Bottom of the lowest band, from local energies, in a tetragonal lattice with space group P4₁2₁2

A particle in the infinite continuum has H = −∇² + V, where

V = 0.2 C₁ + 0.3 C₂
C₁ = sin x cos z + sin x sin z + sin y cos z − sin y sin z
C₂ = cos x cos 2z + cos y cos 2z

The coordinates are the phases bᵢ·r of the cell's reciprocal basis, so ∇² = ∂x² + ∂y² + 0.75∂z², with energies in units of ħ²b₁²/2m. Reciprocal vectors G = (h, j, l) have integer entries, and |G|² = h² + j² + 0.75l². Bound the least energy E₀, which is measured from V's mean.

Bounds are rounded outwards (lower ones down, upper ones up). Percentages come from the printed numbers.

Term by term V ≥ −(0.2×4 + 0.3×2) = −1.4, and subdividing the cell proves V ≥ v = −0.722. To improve on E₀ ≥ −0.722, write H = (∇ + ∇S)†·(∇ + ∇S) + ε, with S real and periodic. Here ε = V + ∇²S − |∇S|² is the local energy of exp(−S). The first term is nonnegative and annihilates exp(−S), so min ε ≤ E₀ ≤ max ε (Barta).

Build S from C₁ and C₂. Each symmetrized wave C below has −∇²C = tC, so its coefficient in ∇Cᵢ·∇Cⱼ is that in CᵢCⱼ times (tᵢ + tⱼ − t)/2.

wave | t | size at most
C₁ | 1.75 | 4
C₂ | 4 | 2
C₃ = cos x cos y | 2 | 1
C₄ = sin(x + y) cos z − sin(x − y) sin z | 2.75 | 2
C₅ = cos 2x + cos 2y | 4 | 2
C₆ = sin 2x cos z − sin 2x sin z + sin 2y cos z + sin 2y sin z | 4.75 | 4
C₇ = sin x sin y cos 2z | 5 | 1
C₈ = cos 2x sin 2z − cos 2y sin 2z | 7 | 2
C₉ = sin(x + y) cos 3z + sin(x − y) sin 3z | 8.75 | 2
C₁₀ = sin 2x cos 3z + sin 2x sin 3z + sin 2y cos 3z − sin 2y sin 3z | 10.75 | 4
C₁₁ = cos 4z | 12 | 1
C₁₂ = cos x cos y cos 4z | 14 | 1
C₁₃ = cos 2x cos 4z + cos 2y cos 4z | 16 | 2

C₁² = 1 − (1/2) C₅ + 2 C₇ − (1/2) C₈, so |∇C₁|² = 7/4 + (1/8) C₅ − (3/2) C₇ + (7/8) C₈
C₁C₂ = (1/2) C₄ + (1/4) C₆ + (1/2) C₉ + (1/4) C₁₀, so ∇C₁·∇C₂ = (3/4) C₄ + (1/8) C₆ − (3/4) C₉ − (5/8) C₁₀
C₂² = 1/2 + C₃ + (1/4) C₅ + (1/2) C₁₁ + C₁₂ + (1/4) C₁₃, so |∇C₂|² = 2 + 3 C₃ + (1/2) C₅ − C₁₁ − 3 C₁₂ − C₁₃

For S = s₁C₁ + s₂C₂, ε has mean −1.75 s₁² − 2 s₂², and its terms include C₁ times 0.2 − 1.75 s₁ and C₂ times 0.3 − 4 s₂.

The coefficients 4/35 and 0.075 would make ∇²S cancel V. Tuned for a term-by-term estimate, S = 0.11 C₁ + 0.075 C₂ gives
ε = −0.032425 + 0.0075 C₁ − 0.016875 C₃ − 0.012375 C₄ − 0.004325 C₅ − 0.0020625 C₆ + 0.01815 C₇ − 0.0105875 C₈ + 0.012375 C₉ + 0.0103125 C₁₀ + 0.005625 C₁₁ + 0.016875 C₁₂ + 0.005625 C₁₃.
The waves add up to at most 0.22760 in size, so E₀ ≥ −0.2601.

Tuned for the true minimum, S = 0.098 C₁ + 0.07 C₂ gives
ε = −0.026607 + 0.0285 C₁ + 0.02 C₂ − 0.0147 C₃ − 0.01029 C₄ − 0.0036505 C₅ − 0.001715 C₆ + 0.014406 C₇ − 0.0084035 C₈ + 0.01029 C₉ + 0.008575 C₁₀ + 0.0049 C₁₁ + 0.0147 C₁₂ + 0.0049 C₁₃.
Subdivision proves −0.1154 ≤ ε ≤ 0.070 everywhere.

Since min ε is concave in S, it can be maximized numerically, and then proved by subdivision. The listed waves join S in order of their terms' sizes in the last ε above. The shortfall is measured from the upper end of −0.033905 ≤ E₀ ≤ −0.033904, which Ritz's method and a Schur complement give in 516 fully symmetric functions (the ground state is positive, so it has that symmetry).

waves in S | rounded coefficients of C₁, C₂ | E₀ ≥ | relative shortfall | time
C₁ and C₂ | 0.098, 0.070 | −0.1154 | 240% | 0.1 s
+ C₄, C₁₀ | 0.11, 0.073 | −0.0890 | 163% | 0.4 s
+ C₃, C₈, C₉ | 0.11, 0.072 | −0.0581 | 71% | 1.5 s
+ C₅, C₆, C₇, C₁₁, C₁₂, C₁₃ | 0.11, 0.075 | −0.0379 | 12% | 0.97 s
+ 13 more from the previous row's ε | 0.11, 0.075 | −0.0353 | 4.1% | 1.5 s

Second-order perturbation theory gives −0.2²×1/1.75 − 0.3²×(1/2)/4 ≈ −0.034107, which is provably too low, by about 0.60% of |E₀|.

Scale V by λ, and compare the first row's bound and relative shortfall with those of the Schur complement on the 6 functions of least t, which lowers λV among the rest to a floor proved afresh for each λ. Barta's bounds use the unrounded coefficients.

λ | E₀ at most | floor of λV | rounded coefficients in S | Barta | Schur
0.25 | −0.002130891 | −0.181 | 0.028, 0.019 | −0.00801 (276%) | −0.002130910 (0.00089%)
1 | −0.033904 | −0.722 | 0.098, 0.070 | −0.1154 (240%) | −0.033924 (0.059%)
4 | −0.504 | −2.89 | 0.23, 0.22 | −1.134 (125%) | −0.523 (3.8%)
16 | −5.27 | −11.6 | 0.45, 0.54 | −7.28 (38%) | −8.12 (54%)

Barta's bound is the higher only at λ = 16.